A ground-state bootstrap for a spin-½ chain with XZX and XZ terms

Each site n ∈ ℤ has a spin ½, with Pauli matrices Xₙ, Yₙ, Zₙ, and

H = Σₙ [XₙZₙ₊₁Xₙ₊₂ − 0.5 XₙZₙ₊₁].

Without a trial state, bound ⟨XₙZₙ₊₁⟩ and the energy per site, e, in every translation-invariant ground state.

Bounds are rounded outwards (lower ones down, upper ones up). Widths and percentages come from the printed bounds.

A ground state is stationary and no local operator A can lower its energy, so ⟨[H, A]⟩ = 0 and ⟨A†[H, A]⟩ ≥ 0. Here

[H, Xₙ] = 2i(−0.5Xₙ₋₁Yₙ + Xₙ₋₁YₙXₙ₊₁),
[H, Yₙ] = 2i(0.5Xₙ₋₁Xₙ − 0.5ZₙZₙ₊₁ + Xₙ₋₂Zₙ₋₁Zₙ − Xₙ₋₁XₙXₙ₊₁ + ZₙZₙ₊₁Xₙ₊₂),
[H, Zₙ] = 2i(0.5YₙZₙ₊₁ − Xₙ₋₂Zₙ₋₁Yₙ − YₙZₙ₊₁Xₙ₊₂).

A semidefinite program over locally translation-invariant density matrices on four spins gives only ⟨XₙZₙ₊₁⟩ ≥ −0.708. Each line adds one equation, or the real part of one inequality, rescaled and with its strings translated to the origin. It was picked for its gain and brevity, from up to 12 violated ones tried at that step. Its value at the previous optimum and the program's new bound follow.
- A = Y₁X₂ − iY₁Y₂: ⟨3X₁Z₂ − 8X₁Z₂X₃ + 2X₁Z₂Z₃ − 4X₁Z₂X₃Z₄⟩ ≥ 0 (was −6.12), and now ⟨XₙZₙ₊₁⟩ ≥ −0.653.
- A = X₁Y₂X₃: ⟨2X₁ − X₁X₂ + X₁Y₂Y₃X₄⟩ = 0 (was 1.02), and now ⟨XₙZₙ₊₁⟩ ≥ −0.553.
- A = 2X₂ − X₁X₂ + 2iX₁Y₂: ⟨10X₁ − 2Z₁ + 9X₁Z₂ + 4Z₁X₂ − 4X₁X₃ − 14X₁Z₂X₃ + 2X₁Z₂Z₃⟩ ≥ 4 (was −2.28), and now ⟨XₙZₙ₊₁⟩ ≥ −0.480.
- A = X₂ + 2iX₁Y₂ + 2X₁Z₂: ⟨6X₁ + 8Z₁ + 4X₁X₂ + 21X₁Z₂ − 16Z₁X₂ − 2X₁Y₂Y₃ − 18X₁Z₂X₃ − 2X₁Z₂Z₃ + 4X₁Z₂Z₃X₄⟩ ≥ 4 (was −19.48), and now ⟨XₙZₙ₊₁⟩ ≥ −0.391.

Starting afresh from ⟨XₙZₙ₊₁⟩ ≤ 0.708:
- A = Y₁X₂ − 2iZ₁X₂ − Z₁Y₂: ⟨3X₁Z₂ + 2X₁Y₂Y₃ + 9X₁Z₂X₃ + 2X₁Z₂Z₄ + 4X₁Z₂X₃Z₄⟩ ≤ 0 (was 6.12), and now ⟨XₙZₙ₊₁⟩ ≤ 0.674.
- A = X₁Y₂X₃: ⟨2X₁ − X₁X₂ + X₁Y₂Y₃X₄⟩ = 0 (was −0.80), and now ⟨XₙZₙ₊₁⟩ ≤ 0.639.
- A = Y₁ + 2Y₁X₂ − 2iZ₁X₂: ⟨9X₁Z₂ + 13X₁Z₂X₃ + 4X₁Z₂X₄ + 4X₁Z₂X₃X₄⟩ ≤ 0 (was 2.37), and now ⟨XₙZₙ₊₁⟩ ≤ 0.626.
- A = X₁Y₂: ⟨X₁ − 2X₁X₂ − X₁Y₂Y₃ − X₁Z₂Z₃ + 2X₁Z₂Z₃X₄⟩ = 0 (was 1.47), and now ⟨XₙZₙ₊₁⟩ ≤ 0.591.

Starting afresh from e ≤ 1.108:
- A = Y₂ − iX₁X₂: ⟨2X₁ + 2X₁Z₂ + 2X₁Y₂Y₃ − 5X₁Z₂X₃⟩ ≥ 1 (was −6.80), and now e ≤ 0.256.
- A = X₁Y₂X₃: ⟨2X₁ − X₁X₂ + X₁Y₂Y₃X₄⟩ = 0 (was 1.16), and now e ≤ 0.161.
- A = X₁Y₂: ⟨X₁ − 2X₁X₂ − X₁Y₂Y₃ − X₁Z₂Z₃ + 2X₁Z₂Z₃X₄⟩ = 0 (was −1.38), and now e ≤ 0.113.

The state may be averaged over complex conjugation and over the Pauli strings that commute with H, which settles many equations. With the remaining ones that fit the window (for single strings A within it), and the inequalities of all A on k adjacent spins, the bounds are as follows. Widths are those of e, relative to the estimate |e| ≈ 1.10788 from the trial state below.

spins | k | equations | ⟨XₙZₙ₊₁⟩ | e | width / |e| | time
3 | 1 | 1 | −0.697 to 0.708 | −1.110 to 0.001 | 100% | 0.05 s
4 | 2 | 6 | −0.307 to 0.528 | −1.108 to −0.174 | 84% | 0.1 s
5 | 3 | 28 | 0.38033 to 0.38038 | −1.10789 to −1.10787 | 0.0018% | 2 s

A matrix-product state of bond dimension 16 has ⟨XₙZₙ₊₁⟩ = 0.38036 and proves e ≤ −1.10788. On five spins:

conditions | ⟨XₙZₙ₊₁⟩
equations only | −0.462 to 0.462
equations, k = 1 | −0.358 to 0.462
equations, k = 2 | −0.211 to 0.444
equations, k = 3 | 0.38033 to 0.38038
e ≤ −1.10788 only | 0.3776 to 0.3831
equations, k = 3, e ≤ −1.10788 | 0.38033 to 0.38038

Without a trial state, the best bounds are 0.38033 ≤ ⟨XₙZₙ₊₁⟩ ≤ 0.38038 and −1.10789 ≤ e ≤ −1.10787. They come from the first table's row for five spins. The programs' certificates are not printed.